Raising a lower bound with batches of operators: 6 electrons in 6 orbitals of oxamide with its O6–C4–N5–H9 dihedral at 180°

Oxamide (C₂H₄N₂O₂, SMILES NC(=O)C(N)=O, with its heavy atoms numbered from the left), turned about its C4–N5 bond so that the dihedral O6–C4–N5–H9 is 180° (from 0°). Bond lengths in Å: C4–N5 1.34; C4–O6 1.22. We keep 6 electrons in 6 delocalized RHF/6-31G orbitals, named by their main parts, and freeze the other 40. Filled in the mean field: 1 = σ(C4–O6) + σ(C4–N5), 2 = σ(C4–O6) − σ(C4–N5), 3 = π(C4–O6). Empty: 4 = π*(N5–C4–O6), 5 = σ*(C4–N5) + σ*(C4–O6), 6 = σ*(C4–N5) − σ*(C4–O6).

Let a_p and b_p remove an up and a down electron from orbital p, and E_pq = a_p†a_q + b_p†b_q. Then H = Σ h_pq E_pq + ½ Σ (pq|rs) (E_pq E_rs − δ_qr E_ps) is defined by these rounded integrals, with h_pq = h_qp and (pq|rs) = (qp|rs) = (rs|pq). Any others are set to zero. That can drop small repulsion integrals. With that and the rounding, this H is only a model of the active space. Energies are in millihartree.
h11 = −4110, h22 = −3342, h33 = −3004, h44 = −2607, h55 = −2321, h66 = −2361, h12 = −195, h15 = −37, h16 = −116, h25 = 261, h26 = 24, h34 = −49, h56 = 207
(11|11) = 798, (11|22) = 497, (11|33) = 599, (11|44) = 541, (11|55) = 557, (11|66) = 665, (22|22) = 716, (22|33) = 373, (22|44) = 484, (22|55) = 637, (22|66) = 514, (33|33) = 603, (33|44) = 486, (33|55) = 423, (33|66) = 532, (44|44) = 530, (44|55) = 509, (44|66) = 536, (55|55) = 648, (55|66) = 534, (66|66) = 653
(12|12) = 97, (13|13) = 69, (14|14) = 30, (15|15) = 74, (16|16) = 112, (23|23) = 11, (24|24) = 16, (25|25) = 124, (26|26) = 70, (34|34) = 135, (35|35) = 18, (36|36) = 23, (45|45) = 47, (46|46) = 28, (56|56) = 85
(11|12) = 115, (11|15) = −2, (11|16) = 53, (11|25) = −97, (11|26) = 5, (11|34) = 38, (11|56) = −108, (22|12) = −91, (22|15) = 23, (22|16) = −38, (22|25) = 48, (22|26) = −14, (22|34) = −71, (22|56) = 83, (33|12) = 93, (33|15) = −27, (33|16) = 78, (33|25) = −78, (33|26) = 16, (33|34) = 108, (33|56) = −92, (44|12) = 19, (44|15) = 28, (44|16) = −8, (44|25) = −54, (44|26) = −31, (44|34) = −25, (44|56) = −16, (55|12) = −52, (55|15) = 41, (55|16) = −27, (55|25) = 9, (55|34) = −53, (55|56) = 33, (66|12) = 74, (66|15) = −2, (66|16) = 21, (66|25) = −78, (66|26) = −36, (66|34) = 5, (66|56) = −46
(12|15) = −33, (12|16) = 45, (12|25) = −50, (12|26) = 5, (12|34) = 53, (12|56) = −72, (13|14) = −5, (13|23) = 17, (13|24) = 14, (13|35) = 2, (13|36) = 12, (13|45) = −36, (13|46) = 32, (14|23) = 9, (14|24) = −5, (14|35) = −21, (14|36) = 19, (14|45) = 21, (14|46) = −5, (15|16) = −62, (15|25) = −34, (15|26) = −43, (15|34) = −62, (15|56) = 14, (16|25) = −23, (16|26) = 49, (16|34) = 90, (16|56) = −51, (23|24) = −3, (23|35) = −9, (23|36) = 6, (23|45) = 3, (23|46) = 12, (24|35) = 6, (24|36) = 7, (24|45) = −16, (25|26) = 49, (25|34) = −6, (25|56) = 55, (26|34) = 53, (26|56) = −21, (34|56) = −56, (35|36) = −12, (35|45) = −18, (35|46) = −2, (45|46) = −10

E₀ is the lowest energy of this finite-basis H for 6 electrons with total spin 0. ⟨H⟩ is linear in the moments γ_pq = ⟨E_pq⟩ and Γ(pq|rs) = ⟨E_pq E_rs⟩ − δ_qr γ_ps, the spin-free one- and two-electron reduced density matrices (RDMs). As H is real, we can take the state to be real, with γ_pq = γ_qp and Γ(pq|rs) = Γ(rs|pq) = Γ(qp|sr). Minimizing ⟨H⟩ over all values of the moments that meet a chosen set of necessary conditions is a semidefinite program, and gives a lower bound (the variational 2-RDM method, or bootstrap).

Our operators are the excitations E_pq, the triplet excitations M_pq = √6 b_p†a_q, the singlet pairs S_pq = b_q a_p + b_p a_q, the triplet pairs T_pq = √6 a_q a_p, the hole pairs S† and T†, and c_p = √2 a_p and c†. The square roots only clear fractions. Averaging a state over all directions of its spin leaves γ and Γ unchanged, so we always do so, for trial states too. Then γ and Γ determine the averages of our operators' products.

The N-representability conditions that we impose are:
- Sum rules, two for the number of electrons and one for the total spin: Σ γ_pp = 6, Σ_r Γ(pq|rr) = 5γ_pq and Σ_r Γ(pr|rq) = −γ_pq.
- Box bounds: 0 ≤ γ_pp ≤ 2, 0 ≤ Γ(pp|qq) ≤ 4, and any other γ is within ±1 and Γ within ±2.
- ⟨A†A⟩ ≥ 0 for each single operator A above.
- The square O†O has ⟨O†O⟩ ≥ 0 for every real combination O of the operators in a chosen basis, so that their moment matrix ⟨A†B⟩ is positive semidefinite. It has a block for each type of operator, and the constant 1 counts as type E. Complete blocks give the P (S, T), Q (S†, T†) and G (E, M) conditions.

This H is small enough to diagonalize, so we do that first. To make a trial state, we take the main kets of the exact lowest state, and optimize and round their amplitudes. This trial state, which we don't normalize, gives an upper bound. In its kets, pq creates the singlet pair a_p†b_q† + a_q†b_p†, and pp creates a_p†b_p†.
ψ = 200|11 22 33⟩ − 25|11 22 44⟩ − 10|11 33 55⟩ − 8|11 22 34⟩ − 6|22 33 66⟩ − 5|11 33 66⟩ − 5|16 22 34⟩ − 5|22 33 55⟩ − 4|11 33 56⟩ + 4|22 33 56⟩ − 3|11 26 34⟩ − 3|12 33 55⟩ + 3|12 33 66⟩ − 3|13 22 45⟩ + 3|13 22 46⟩ − 2|11 22 66⟩ − 2|11 24 35⟩ − 2|12 33 56⟩ + 2|15 22 34⟩ − 2|16 22 44⟩ − 2|22 33 44⟩ + |11 22 56⟩ + |11 23 46⟩ + |22 44 66⟩
Its energy is U ≈ −13332.017, and its correlation energy, counted from its first ket, is 59. The orbitals hold 1.99, 1.99, 1.96, 0.04, 0.01 and 0.01 electrons. By the gap we mean U minus the lower bound, and by a gain or loss a rise or fall of the lower bound. We also solve with complete blocks beforehand, and use that bound and E₀ to judge our progress and decide when to stop.

We start with these operators in the basis:
Complete blocks: S, T
The bound is then −15073.

For a large molecule, one solve for each operator is too slow, so here we add batches of up to 7. A candidate is an operator or small group that would give its block a negative eigenvalue at the minimizer, and its square is that of the lowest eigenvector. In each round we shortlist up to 80 candidates, by cheap estimates that use ψ. Choices are made before rounding, and ties or very near ties are broken arbitrarily. Gains, losses and computed bounds follow from the rounded gaps, so a very small gain or loss shows as zero. Moments, matrix entries, weights and other diagnostics are each rounded from unrounded values, so they can disagree in the last digits, or show as zero when small. Numbers are computed in floating point unless they are called proved. Proved bounds are rounded outwards, and the windows between them come from the printed numbers, as do percentages. By the minimizer we mean the optimal moments, taken near their analytic centre if they aren't unique.

If a square averages to −v at the minimizer, forcing it up to zero should raise the bound by about kv²/2, where k is its stiffness. A new operator often gains more than that, since it allows other squares too. One extra solve gives the stiffness of every square: 1/k = gᵀ(∇²Φ)⁻¹g, where g is the gradient of that average with respect to the independent moments, and Φ = −μ Σ log det is the interior-point solver's barrier, summed over the blocks and scalar inequalities, at the central path's point with μ = gap/200.

Candidates can overlap, if they push the minimizer the same way. With C_ij = g_iᵀ(∇²Φ)⁻¹g_j, the overlap of two is C_ij/√(C_ii C_jj), and a batch's joint estimate is the maximum of w·v − wᵀCw/2 over weights w ≥ 0. We fill batches in several ways: by violation per operator, by estimate per operator, by whatever adds most to the joint estimate per operator, and by estimate within each of the two most promising blocks, if that gives a full batch that is new. To offset the factors √6, we divide the violations in blocks M, T and T† by 3 before comparing them. We then solve again for each batch and keep the best. The gains of single candidates and pairs are shown only for comparison, and the pairs are mostly those with the lowest and highest overlaps.

The dual solution is a certificate: it writes ⟨H⟩ as the bound plus nonnegative terms, such as weighted squares. A term's slack is its value in ψ, so the slacks add up to the gap and show where the bound, or ψ, falls short. In a tight certificate, an operator's square can therefore have a large weight only if the operator nearly annihilates ψ. A certificate's split into squares isn't unique, so squares that we quote in different places can come from different splits.

Round 1. The gap is 1741.
Slack in each block or other part of the certificate, leaving out any that rounds to zero: box bounds 11, single operators 16, S 1305, T 409.
The candidates in any of the batches:
add | lowest eigenvector of the enlarged matrix | eigenvalue −v | eigenvector's square in ψ | k | kv²/2 | gain
E12, E21 | 0.7 E12 + 0.7 E21 | −2.0 | 0.02 | 360 | 720 | 300
E12, E21, E33 | 0.6 E12 + 0.6 E21 + 0.4 E33 | −3.3 | 0.71 | 81 | 441 | 373
M12, M21 | 0.7 M12 − 0.7 M21 | −5.9 | 0.04 | 65 | 1131 | 300
M21, M22 | 0.7 M21 + 0.7 M22 | −5.5 | 0.02 | 63 | 953 | 616
S11†, S22† | 0.7 S11† + 0.7 S22† | −3.9 | 0.02 | 210 | 1597 | 300
T13†, T14†, T23† | 0.7 T13† + 0.6 T14† + 0.5 T23† | −2.3 | 0.01 | 180 | 476 | 216
Some pairs of them:
one | other | overlap | gain from both
E12, E21 | S11†, S22† | 0.75 | 301
E12, E21 | T13†, T14†, T23† | 0.03 | 460
E12, E21, E33 | M21, M22 | 0.39 | 746
M12, M21 | S11†, S22† | 0.88 | 301
The batches:
filled by | candidates | sum of estimates | joint estimate | gain
most violated | S11†, S22†; E12, E21, E33; M12, M21 | 3169 | 1630 | 373
highest estimates | S11†, S22†; M12, M21; E12, E21 | 3448 | 1575 | 301
best joint estimate | S11†, S22†; T13†, T14†, T23†; M21, M22 | 3026 | 2193 | 900
We keep M21, M22, S11†, S22†, T13†, T14† and T23†. Since M21 puts an electron into the nearly full orbital 2, it nearly annihilates ψ, and its square averages to only 0.028 there. The new certificate has M21 in the square of M21 + M22, with weight 66.

Round 2. The gap is 841.
Terms with most slack, taking at most one from each block: the square of S33 + 0.74 S34 + 0.58 S11 + 0.5 S44 + … with weight 42 has 193; the square of T46 + 0.74 T36 − 0.71 T13 − 0.67 T24 + … with weight 49 has 139.
The off-diagonal moments that lower the minimizer's energy most, relative to ψ, are Γ(11|25) = 1.01 (0.00 in ψ; coefficient −194 in ⟨H⟩, counting every term with this moment), γ12 = 0.46 (0.00 in ψ; coefficient −390 in ⟨H⟩), Γ(12|22) = 0.86 (0.00 in ψ; coefficient −182 in ⟨H⟩) and Γ(16|34) = −0.96 (−0.12 in ψ; coefficient 180 in ⟨H⟩).
The candidates in any of the batches:
add | eigenvector | −v | in ψ | k | kv²/2 | gain
E13, E23, E31 | 0.7 E13 + 0.5 E23 + 0.5 E31 | −2.1 | 0.02 | 78 | 172 | 78
M12 | 0.7 M12 + 0.7 M22 + 0.2 M21 | −2.0 | 0.03 | 140 | 280 | 86
M13, M14, M23, M31 | 0.6 M31 − 0.6 M13 + 0.5 M14 − 0.3 M23 | −4.9 | 0.06 | 26 | 312 | 135
M14, M23 | 0.7 M14 − 0.7 M23 | −1.9 | 0.02 | 75 | 135 | 42
M15 | 0.7 M15 + 0.5 M22 + 0.5 M21 | −0.81 | 0.015 | 61 | 20 | 22
M33 | 0.7 M21 − 0.7 M33 + 0.2 M22 | −1.5 | 0.03 | 17 | 19 | 4
S12† | 0.7 S12† − 0.6 S22† + 0.3 S11† | −0.89 | 0.010 | 230 | 91 | 84
S15† | 0.7 S15† − 0.6 S22† − 0.5 S11† | −0.92 | 0.015 | 120 | 51 | 37
S16† | 0.7 S16† + 0.7 S11† + 0.06 S22† | −0.68 | 0.012 | 80 | 18 | 17
S25† | 0.7 S22† + 0.7 S25† − 0.3 S11† | −0.66 | 0.008 | 140 | 30 | 29
S33† | 0.7 S11† + 0.7 S33† + 0.2 S22† | −2.6 | 0.04 | 67 | 226 | 67
S34† | 0.7 S11† − 0.7 S34† + 0.2 S22† | −0.88 | 0.017 | 150 | 58 | 35
S44† | 0.9 S11† − 0.4 S44† + 0.3 S22† | −0.54 | 0.68 | 110 | 16 | 20
T24† | 0.7 T24† + 0.6 T13† + 0.4 T14† − 0.2 T23† | −1.5 | 0.02 | 85 | 96 | 50
T36† | 0.6 T14† − 0.6 T36† + 0.5 T13† + 0.4 T23† | −0.69 | 0.064 | 180 | 43 | 45
T46† | 0.7 T13† + 0.6 T14† − 0.3 T46† + 0.3 T23† | −0.42 | 0.49 | 290 | 26 | 31
Some pairs of them:
one | other | overlap | gain from both
E13, E23, E31 | M13, M14, M23, M31 | 0.46 | 143
E13, E23, E31 | M33 | 0.80 | 110
E13, E23, E31 | S12† | −0.62 | 178
M13, M14, M23, M31 | S33† | 0.72 | 142
The batches:
filled by | candidates | sum of estimates | joint estimate | gain
most violated | S33†; S15†; S12†; S34†; E13, E23, E31 | 598 | 765 | 239
highest estimates | M12; S33†; T24†; S12†; M14, M23; S34† | 886 | 892 | 263
best joint estimate | M12; S33†; S12†; M14, M23; T36†; T46† | 801 | 1123 | 339
block S† only | S33†; S12†; S34†; S15†; S25†; S16†; S44† | 490 | 549 | 305
block M only | M12; M13, M14, M23, M31; M15; M33 | 631 | 524 | 271
We keep M12, M14, M23, S12†, S33†, T36† and T46†. Since M12 puts an electron into the nearly full orbital 1, it nearly annihilates ψ, and its square averages to only 0.034 there. The new certificate has M12 in the square of M12 + 0.49 M22 − 0.24 M21, with weight 56, and its cross terms with M12 supply −163 of the coefficient −182 of Γ(12|22) in ⟨H⟩.

Round 3. The gap is 502.
Off the diagonal, the energy is lowered most by Γ(11|25) = 0.91 (0.00 in ψ; coefficient −194 in ⟨H⟩), Γ(16|34) = −0.54 (−0.12 in ψ; coefficient 180 in ⟨H⟩), Γ(12|25) = 0.74 (0.00 in ψ; coefficient −100 in ⟨H⟩) and Γ(15|34) = 0.66 (0.07 in ψ; coefficient −124 in ⟨H⟩).
The candidates in any of the batches:
add | eigenvector | −v | in ψ | k | kv²/2 | gain
M15 | 0.7 M15 + 0.5 M12 + 0.4 M22 + 0.2 M21 | −1.5 | 0.02 | 44 | 50 | 47
M24 | 0.7 M23 + 0.6 M24 − 0.4 M14 | −0.60 | 0.013 | 59 | 11 | 19
M25 | 0.7 M25 − 0.6 M22 + 0.3 M12 − 0.3 M21 | −1.3 | 0.02 | 53 | 45 | 56
M26 | 0.7 M26 + 0.6 M21 + 0.3 M22 − 0.1 M12 | −0.71 | 0.018 | 56 | 14 | 26
M34 | 0.7 M34 + 0.5 M21 + 0.4 M22 − 0.3 M12 | −1.2 | 0.06 | 29 | 21 | 38
M51 | 0.8 M21 + 0.5 M22 + 0.3 M51 + 0.2 M12 | −0.58 | 0.61 | 66 | 11 | 17
M62 | 0.8 M12 + 0.5 M22 + 0.2 M62 − 0.1 M21 | −0.24 | 0.27 | 340 | 10 | 13
S15† | 0.7 S15† − 0.5 S12† − 0.5 S22† + 0.05 S33† + … | −0.59 | 0.008 | 150 | 26 | 47
S25† | 0.7 S25† + 0.7 S22† − 0.2 S11† − 0.1 S12† + … | −0.89 | 0.008 | 120 | 48 | 59
S26† | 0.7 S26† + 0.5 S11† − 0.4 S12† − 0.2 S22† + … | −0.34 | 0.008 | 240 | 14 | 22
S34† | 0.7 S34† + 0.6 S33† + 0.2 S11† + 0.09 S12† + … | −0.43 | 0.018 | 92 | 9 | 11
S55† | 0.8 S22† + 0.5 S11† + 0.2 S55† + 0.2 S33† + … | −0.21 | 0.16 | 310 | 7 | 12
S56† | 0.7 S11† + 0.6 S12† + 0.3 S33† − 0.2 S56† + … | −0.11 | 0.081 | 810 | 5 | 7
S66† | 0.8 S11† + 0.3 S33† + 0.3 S22† + 0.1 S66† + … | −0.075 | 0.057 | 660 | 2 | 4
T24† | 0.7 T24† + 0.7 T13† + 0.2 T14† − 0.1 T46† + … | −1.2 | 0.10 | 47 | 34 | 45
T35† | 0.7 T13† + 0.6 T35† − 0.3 T23† − 0.1 T36† + … | −0.85 | 0.057 | 88 | 32 | 53
T45† | 0.8 T13† + 0.3 T23† − 0.3 T36† + 0.2 T45† + … | −0.24 | 0.43 | 590 | 17 | 25
Some pairs of them:
one | other | overlap | gain from both
M15 | M51 | 0.75 | 48
M25 | S66† | 0.02 | 60
M34 | T24† | 0.70 | 63
M62 | S34† | −0.28 | 28
The batches:
filled by | candidates | sum of estimates | joint estimate | gain
most violated | S25†; S15†; M15; M25; S34†; T24†; M34 | 233 | 189 | 191
highest estimates | M15; M25; S25†; T24†; T35†; S15†; M34 | 256 | 182 | 197
best joint estimate | M15; M25; S34†; M24; T45†; T24†; S26† | 180 | 241 | 233
block M only | M15; M25; M34; M26; M51; M24; M62 | 162 | 155 | 193
block S† only | S25†; S15†; S26†; S34†; S55†; S56†; S66† | 111 | 124 | 195
We keep M15, M24, M25, S26†, S34†, T24† and T45†. The new certificate has M25 in the square of M25 − 0.72 M21 − 0.71 M22 + 0.33 M12 + …, with weight 43, and its cross terms with M25 supply −87 of the coefficient −100 of Γ(12|52) in ⟨H⟩.

Round 4. The gap is 269.2.
Off the diagonal, the energy is lowered most by Γ(16|34) = −0.57 (−0.12 in ψ; coefficient 180 in ⟨H⟩), Γ(15|34) = 0.52 (0.07 in ψ; coefficient −124 in ⟨H⟩), Γ(26|34) = −0.60 (−0.07 in ψ; coefficient 106 in ⟨H⟩) and γ25 = −0.09 (0.00 in ψ; coefficient 522 in ⟨H⟩).
The candidates in any of the batches:
add | eigenvector | −v | in ψ | k | kv²/2 | gain
M13 | 0.8 M13 − 0.6 M24 − 0.2 M14 − 0.2 M23 | −0.76 | 0.016 | 110 | 32 | 32.8
M16 | 0.7 M12 − 0.7 M16 − 0.3 M15 − 0.1 M22 + … | −0.31 | 0.017 | 110 | 5.3 | 7.2
M26 | 0.7 M26 − 0.5 M12 + 0.3 M22 + 0.3 M15 + … | −0.29 | 0.012 | 83 | 3.5 | 9.0
M32 | 0.7 M32 − 0.7 M14 − 0.06 M24 + … | −0.58 | 0.070 | 34 | 5.7 | 5.7
M34 | 0.8 M12 − 0.6 M34 − 0.04 M15 + 0.03 M22 + … | −0.76 | 0.058 | 58 | 17 | 21.2
M44 | 0.8 M12 + 0.4 M44 + 0.3 M22 + 0.2 M15 + … | −0.034 | 0.038 | 210 | 0.1 | 1.2
M53 | M14 + 0.2 M24 + 0.2 M53 − 0.1 M23 | −0.18 | 0.15 | 400 | 6.5 | 6.4
M63 | 0.9 M14 − 0.3 M23 + 0.3 M24 − 0.2 M63 | −0.26 | 0.20 | 410 | 14 | 11.6
M64 | 0.8 M14 + 0.5 M64 + 0.2 M24 − 0.1 M23 | −0.19 | 0.026 | 230 | 4.2 | 7.1
S15† | 0.8 S15† + 0.6 S33† − 0.2 S12† − 0.1 S11† + … | −0.40 | 0.028 | 17 | 1.4 | 3.8
S16† | 0.7 S16† + 0.4 S12† + 0.4 S11† + 0.4 S33† + … | −0.44 | 0.021 | 97 | 9.4 | 17.9
S25† | 0.7 S25† + 0.6 S33† + 0.3 S22† + 0.3 S11† + … | −0.19 | 0.031 | 37 | 0.7 | 1.4
S44† | 0.8 S33† − 0.5 S34† + 0.3 S44† + 0.3 S11† + … | −0.28 | 0.17 | 110 | 4.3 | 6.1
S55† | 0.7 S22† + 0.7 S11† − 0.3 S12† + 0.2 S55† + … | −0.18 | 0.11 | 480 | 7.8 | 9.9
S56† | 0.8 S11† + 0.4 S12† + 0.3 S26† − 0.2 S56† + … | −0.12 | 0.079 | 770 | 5.5 | 7.5
S66† | 0.9 S11† + 0.3 S26† + 0.3 S33† + 0.2 S66† + … | −0.091 | 0.072 | 820 | 3.4 | 4.7
T35† | 0.6 T35† + 0.6 T13† + 0.3 T23† − 0.2 T36† + … | −0.72 | 0.11 | 86 | 22 | 29.0
Some pairs of them:
one | other | overlap | gain from both
M34 | M44 | −0.46 | 27.0
M44 | S16† | −0.04 | 18.2
S15† | S16† | 0.71 | 34.2
S15† | S25† | 0.86 | 6.8
The batches:
filled by | candidates | sum of estimates | joint estimate | gain
most violated | S16†; S15†; S44†; M13; M34; T35†; M32 | 91.8 | 82 | 86.4
highest estimates | M13; T35†; M34; M63; S16†; S55†; M53 | 108.7 | 88 | 90.0
best joint estimate | M13; T35†; M44; S16†; M63; M26; M32 | 86.7 | 118 | 87.0
block M only | M13; M34; M63; M53; M32; M16; M64 | 84.7 | 53 | 71.1
block S† only | S16†; S55†; S56†; S44†; S66†; S15†; S25† | 32.5 | 32 | 73.7
We keep M13, M34, M53, M63, S16†, S55† and T35†.

Round 5. The gap is 179.2.
Terms with most slack: the square of S56 − 0.92 S66 − 0.31 S11 − 0.28 S44 + … with weight 102 has 36; the square of T13† + 0.58 T14† − 0.46 T36† + 0.4 T23† + … with weight 99 has 22; the square of T46 + 0.72 T36 − 0.38 T35 − 0.19 T14 + … with weight 77 has 19.
Off the diagonal, the energy is lowered most by Γ(16|34) = −0.47 (−0.12 in ψ; coefficient 180 in ⟨H⟩), Γ(15|26) = 0.59 (0.02 in ψ; coefficient −86 in ⟨H⟩), Γ(15|34) = 0.45 (0.07 in ψ; coefficient −124 in ⟨H⟩) and Γ(26|34) = −0.49 (−0.07 in ψ; coefficient 106 in ⟨H⟩).
The candidates in any of the batches:
add | eigenvector | −v | in ψ | k | kv²/2 | gain
E14, E32 | 0.7 E14 − 0.7 E32 | −0.33 | 0.020 | 47 | 2.6 | 1.9
E24, E31 | 0.7 E31 + 0.7 E24 | −0.40 | 0.023 | 46 | 3.7 | 2.5
E26, E34, E43, E51 | 0.7 E26 + 0.6 E34 − 0.3 E51 + 0.3 E43 | −0.40 | 0.23 | 300 | 24 | 33.7
M26 | 0.6 M21 + 0.5 M26 + 0.5 M15 + 0.4 M22 + … | −0.12 | 0.014 | 250 | 1.8 | 4.8
M32 | 0.7 M14 − 0.6 M32 − 0.2 M23 − 0.1 M13 + … | −0.47 | 0.11 | 26 | 2.9 | 3.8
M43 | M34 − 0.2 M43 − 0.2 M21 − 0.07 M12 + … | −0.22 | 0.10 | 260 | 6.3 | 10.9
S44† | 0.7 S33† + 0.6 S11† + 0.2 S44† − 0.2 S34† + … | −0.13 | 0.074 | 150 | 1.3 | 3.9
S56† | 0.7 S11† + 0.5 S12† − 0.3 S22† − 0.3 S56† + … | −0.13 | 0.094 | 700 | 5.9 | 8.1
S56†, S66† | 0.8 S11† + 0.4 S12† − 0.2 S56† + 0.2 S33† + … | −0.22 | 0.14 | 700 | 17 | 19.7
Some pairs of them:
one | other | overlap | gain from both
E14, E32 | E24, E31 | 0.91 | 3.2
E24, E31 | M32 | 0.80 | 3.8
M26 | S44† | −0.21 | 8.9
M26 | S56†, S66† | −0.01 | 22.1
The batches:
filled by | candidates | sum of estimates | joint estimate | gain
most violated | E24, E31; E14, E32; M32; S56†; S44† | 16.4 | 10 | 13.5
highest estimates | S56†, S66†; M43; E26, E34, E43, E51 | 47.3 | 40 | 56.0
best joint estimate | S56†, S66†; E26, E34, E43, E51; M26 | 42.8 | 44 | 55.9
We keep E26, E34, E43, E51, M43, S56† and S66†. The new certificate has E51 in the square of E26 + 0.79 E34 + 0.27 E43 − 0.2 E51, with weight 91, and its cross terms with E51 supply −37 of the coefficient −86 of Γ(15|26) in ⟨H⟩.

Round 6. The gap is 123.2.
Terms with most slack: the square of T13† + 0.51 T14† − 0.38 T36† + 0.37 T23† + … with weight 114 has 16; the square of M14 + 0.27 M24 − 0.16 M63 − 0.13 M13 + … with weight 131 has 14; the square of T36 + 0.99 T46 − 0.66 T35 − 0.48 T14 + … with weight 36 has 13.
The candidates in any of the batches:
add | eigenvector | −v | in ψ | k | kv²/2 | gain
1 | 0.8 E34 + 0.5 E26 + 0.2 E43 + 0.2 + … | −0.026 | 0.080 | 2900 | 1.0 | 2.3
E11 | 0.8 E34 + 0.5 E26 + 0.2 E43 + 0.1 E11 + … | −0.032 | 0.088 | 2200 | 1.1 | 2.7
E12 | 0.6 E12 + 0.6 E34 + 0.5 E26 + 0.2 E43 + … | −0.020 | 0.051 | 1600 | 0.3 | 0.9
E16 | 0.8 E16 + 0.4 E34 + 0.3 E43 + 0.3 E26 + … | −0.20 | 0.11 | 640 | 13 | 20.9
E21 | 0.7 E21 + 0.6 E26 + 0.4 E34 + 0.2 E43 + … | −0.055 | 0.048 | 330 | 0.5 | 1.2
E22 | 0.8 E34 + 0.5 E26 + 0.2 E43 + 0.08 E22 + … | −0.021 | 0.079 | 2800 | 0.6 | 1.7
E33 | 0.8 E34 + 0.5 E26 + 0.2 E43 + 0.1 E33 + … | −0.041 | 0.092 | 2400 | 2.0 | 3.6
E61 | 0.8 E34 + 0.4 E26 + 0.3 E61 + 0.2 E43 + … | −0.13 | 0.13 | 980 | 8.3 | 15.4
E62 | 0.7 E26 + 0.7 E34 + 0.2 E43 + 0.1 E62 + … | −0.018 | 0.070 | 7600 | 1.2 | 2.0
M26 | 0.7 M21 + 0.6 M26 + 0.3 M22 + 0.2 M15 + … | −0.077 | 0.019 | 220 | 0.7 | 1.9
M33 | 0.8 M33 − 0.4 M12 − 0.4 M21 − 0.1 M43 + … | −0.13 | 0.053 | 87 | 0.7 | 1.3
S15† | 0.6 S15† − 0.5 S16† − 0.5 S12† − 0.3 S22† + … | −0.048 | 0.014 | 680 | 0.8 | 2.4
S25† | 0.7 S22† + 0.6 S25† − 0.2 S12† − 0.2 S33† + … | −0.061 | 0.012 | 590 | 1.1 | 2.5
S44† | 0.7 S11† + 0.5 S33† − 0.3 S34† + 0.2 S44† + … | −0.15 | 0.12 | 210 | 2.4 | 4.8
Some pairs of them:
one | other | overlap | gain from both
1 | E11 | 0.94 | 2.7
1 | E22 | 0.97 | 3.5
E12 | E16 | −0.31 | 22.7
The batches:
filled by | candidates | sum of estimates | joint estimate | gain
most violated | E16; S44†; E61; S25†; E21; S15†; M33 | 26.8 | 22 | 55.3
highest estimates | E16; E61; S44†; E33; E62; E11; S25† | 29.1 | 19 | 58.3
best joint estimate | E16; E12; M26; E33; S25†; M33; S44† | 20.2 | 25 | 46.7
block E only | E16; E61; E33; E62; E11; 1; E22 | 27.2 | 16 | 68.2
We keep the constant, E11, E16, E22, E33, E61 and E62. To see why E33 and E22 go together, note that E33|11 22 33⟩ = E22|11 22 33⟩. So this ket of ψ is annihilated by E33 − E22. Its square averages to 0.088 in ψ, against 3.9 for E33 alone. The new certificate has E22 in the square of E34 + 0.69 E16 + 0.54 E26 + 0.48 E33 − 0.27 E22 + 0.23 E43 + …, with weight 188, and its cross terms with E22 supply −126 of the coefficient −142 of Γ(22|34) in ⟨H⟩.

Round 7. The gap is 55.0.
Slack by part: single operators 3, E 10, M 8, S 19, S† 6, T 5, T† 4.
Terms with most slack: the square of E34 + 0.68 E16 + 0.54 E26 + 0.48 E33 + … with weight 190 has 10; the square of S55 + 0.69 S44 + 0.5 S66 + 0.22 S15 + … with weight 69 has 7; the square of S11† + 0.71 S22† + 0.26 S26† + 0.16 S16† + … with weight 93 has 3.6.
Off the diagonal, the energy is lowered most by Γ(25|25) = −0.20 (−0.10 in ψ; coefficient 124 in ⟨H⟩), Γ(34|34) = −0.32 (−0.24 in ψ; coefficient 135 in ⟨H⟩), Γ(11|25) = 0.04 (0.00 in ψ; coefficient −194 in ⟨H⟩) and Γ(15|34) = 0.14 (0.07 in ψ; coefficient −124 in ⟨H⟩).
The candidates in any of the batches:
add | eigenvector | −v | in ψ | k | kv²/2 | gain
E12 | 0.7 E12 + 0.5 E16 + 0.4 E34 − 0.2 E11 + … | −0.027 | 0.015 | 1500 | 0.5 | 1.3
E15 | 0.7 E15 − 0.4 E34 + 0.3 E22 − 0.3 E33 + … | −0.12 | 0.026 | 840 | 6.0 | 11.6
E21 | 0.6 E16 + 0.5 E34 + 0.3 E21 − 0.3 + … | −0.0032 | 0.018 | 8300 | <0.1 | 0.3
E25 | 0.7 E25 − 0.4 E34 − 0.4 E16 − 0.3 E26 + … | −0.049 | 0.031 | 440 | 0.5 | 1.6
E44 | 0.6 E26 + 0.4 E33 + 0.4 E16 + 0.4 E44 + … | −0.019 | 0.015 | 3100 | 0.6 | 3.4
E52 | 0.9 E34 − 0.3 E26 − 0.1 E52 + 0.1 E43 + … | −0.033 | 0.032 | 1100 | 0.6 | 1.5
E55 | 0.5 E16 + 0.5 E34 − 0.5 E55 + 0.3 E26 + … | −0.024 | 0.018 | 3300 | 1.0 | 3.2
E56 | 0.6 E56 − 0.5 E34 − 0.3 E16 + 0.3 E22 + … | −0.039 | 0.0088 | 1800 | 1.4 | 4.5
M35 | 0.7 M35 + 0.6 M23 + 0.4 M13 − 0.2 M14 + … | −0.15 | 0.018 | 13 | 0.1 | 0.4
M41 | M14 − 0.1 M41 + 0.1 M24 + 0.06 M53 + … | −0.061 | 0.068 | 340 | 0.6 | 1.8
M44 | 0.8 M44 − 0.5 M12 − 0.3 M15 − 0.2 M21 + … | −0.091 | 0.022 | 290 | 1.2 | 3.0
M51 | 0.6 M15 + 0.5 M22 − 0.4 M34 − 0.06 M51 + … | −0.012 | 0.034 | 1500 | 0.1 | 0.6
M52 | 0.7 M25 − 0.5 M21 − 0.3 M22 − 0.09 M52 + … | −0.045 | 0.037 | 900 | 0.9 | 2.9
S15† | 0.8 S15† − 0.4 S33† − 0.3 S12† − 0.3 S22† + … | −0.058 | 0.016 | 66 | 0.1 | 3.2
S25† | 0.8 S25† − 0.5 S33† + 0.4 S22† + 0.1 S16† + … | −0.068 | 0.019 | 90 | 0.2 | 2.0
S44† | 0.7 S11† + 0.5 S33† + 0.3 S22† + 0.2 S44† + … | −0.11 | 0.059 | 410 | 2.5 | 3.9
Some pairs of them:
one | other | overlap | gain from both
E15 | E21 | −0.31 | 14.1
E15 | E55 | 0.04 | 14.8
M35 | S15† | 0.85 | 3.6
M35 | S25† | 0.87 | 2.3
The batches:
filled by | candidates | sum of estimates | joint estimate | gain
most violated | E15; S44†; S25†; S15†; M35; E25; E56 | 10.8 | 12 | 26.4
highest estimates | E15; S44†; E56; M44; E55; M52; M41 | 13.6 | 12 | 22.5
best joint estimate | E15; E56; S44†; E25; E21; E12; M51 | 11.0 | 14 | 28.1
block E only | E15; E56; E55; E52; E44; E12; E25 | 10.6 | 11 | 29.0
We keep E12, E15, E25, E44, E52, E55 and E56. Note that E25|11 33 55⟩ = E52|11 22 33⟩. These kets have amplitudes −10 and 200 in ψ, so they cancel in E25 + 0.05 E52. Its square averages to 0.0017 in ψ, against 0.0064 for E25 alone.

Round 8. The gap is 26.01.
Terms with most slack: the square of S44 + 0.61 S55 + 0.59 S66 − 0.49 S56 + … with weight 60 has 3.3; the square of E16 + E34 + 0.86 E26 − 0.74 E15 + … with weight 140 has 3.2.
Off the diagonal, the energy is lowered most by Γ(25|25) = −0.14 (−0.10 in ψ; coefficient 124 in ⟨H⟩), Γ(15|16) = 0.08 (0.04 in ψ; coefficient −124 in ⟨H⟩), Γ(16|16) = −0.10 (−0.06 in ψ; coefficient 112 in ⟨H⟩) and Γ(33|34) = −0.099 (−0.077 in ψ; coefficient 216 in ⟨H⟩).
The candidates in any of the batches:
add | eigenvector | −v | in ψ | k | kv²/2 | gain
E21 | 0.6 E21 − 0.5 E26 − 0.4 E15 − 0.3 E25 + … | −0.015 | 0.0058 | 5000 | 0.56 | 1.46
E23, E35 | 0.7 E35 − 0.7 E23 | −0.080 | 0.0051 | 170 | 0.54 | 0.44
E24, E31 | 0.8 E24 + 0.6 E31 | −0.050 | 0.016 | 160 | 0.20 | 0.25
E65 | 0.6 E34 − 0.6 E65 + 0.3 E11 − 0.2 E22 + … | −0.010 | 0.0050 | 9800 | 0.49 | 0.85
M16, M51, M61 | 0.6 M16 + 0.6 M34 − 0.3 M15 + 0.2 M22 + … | −0.052 | 0.027 | 600 | 0.81 | 1.51
M33 | 0.8 M33 − 0.4 M21 − 0.3 M12 − 0.2 M15 + … | −0.044 | 0.024 | 370 | 0.36 | 0.59
M35 | 0.7 M35 + 0.7 M23 + 0.1 M13 + 0.03 M24 + … | −0.24 | 0.018 | 16 | 0.46 | 0.56
M41 | M14 + 0.2 M24 − 0.06 M41 − 0.05 M63 + … | −0.021 | 0.020 | 1300 | 0.29 | 0.75
M66 | 0.6 M66 + 0.6 M12 + 0.5 M21 + 0.3 M15 + … | −0.021 | 0.016 | 2300 | 0.51 | 0.82
S25† | 0.8 S25† − 0.6 S33† − 0.2 S11† − 0.1 S34† + … | −0.13 | 0.023 | 58 | 0.49 | 1.46
S44† | 0.8 S11† + 0.5 S33† + 0.3 S22† + 0.1 S44† + … | −0.054 | 0.024 | 980 | 1.4 | 2.14
T15†, T16† | 0.8 T16† − 0.6 T15† | −0.017 | 0.0063 | 5800 | 0.84 | 1.10
Some pairs of them:
one | other | overlap | gain from both
E23, E35 | S25† | 0.98 | 1.47
M16, M51, M61 | S44† | −0.39 | 4.37
M35 | S25† | 0.98 | 1.61
M35 | S44† | 0.03 | 2.58
The batches:
filled by | candidates | sum of estimates | joint estimate | gain
most violated | S25†; M35; S44†; E23, E35; E24, E31 | 3.09 | 2.0 | 3.98
highest estimates | S44†; E21; S25†; E65; M66; M35; M33 | 4.27 | 3.2 | 6.72
best joint estimate | S44†; M16, M51, M61; T15†, T16†; S25† | 3.54 | 5.7 | 6.59
block M only | M66; M35; M33; M41; M16, M51, M61 | 2.43 | 2.4 | 4.46
We keep E21, E65, M33, M35, M66, S25† and S44†.

With 56 operators added, the bound is −13351.31 and the gap is 19.29. We stop here to keep the program small.

To judge what completing one block would gain, we can add up kv²/2 over the negative eigenvectors that it would have at the last minimizer:
block | lowest eigenvalue | Σ kv²/2 | gain
E | −0.062 | 1.4 | 5.14
M | −0.072 | 4.1 | 8.60
S† | −0.027 | 2.4 | 3.15
T† | −0.12 | 0.95 | 1.81
Completing every block, which gives all of P, Q and G, would leave a gap of 5.92. Adding the T1 and T2 conditions as well, ⟨O†O + OO†⟩ ≥ 0 for every cubic O, would leave 2.149.

The sum-of-squares certificate for the conditions that we chose, rounded to rational numbers and verified in exact arithmetic, proves E₀ ≥ −13351.32. These are some of its main squares:
weight | operator | slack
276 | E25 + 0.47 E26 − 0.26 E16 − 0.31 + … | 0.9
248 | E16 + 0.84 E26 + 0.47 E34 − 0.47 + … | 1.7
133 | S55 + 0.21 S25 + 0.08 S44 + 0.07 S22 + … | 0.7
126 | E34 + 0.32 E12 − 0.3 E22 + 0.29 E21 + … | 0.7
99 | S22† − 0.61 S12† + 0.37 S25† + 0.36 S11† + … | 0.7
61 | S44 − 0.19 S34 − 0.17 S25 + 0.15 S15 + … | 0.3
Note that S55|11 33 55⟩ = S22|11 22 33⟩. These kets have amplitudes −10 and 200 in ψ, so they cancel in S55 + 0.05 S22. Its square averages to 0.0044 in ψ, against 0.014 for S55 alone.

With the trial state, we have proved −13351.32 ≤ E₀ ≤ −13332.01, a window of 19.31, or 33% of ψ's correlation energy. Our earlier diagonalization gave E₀ ≈ −13334.09, so the lower bound is off by 17.23 and the upper by 2.08.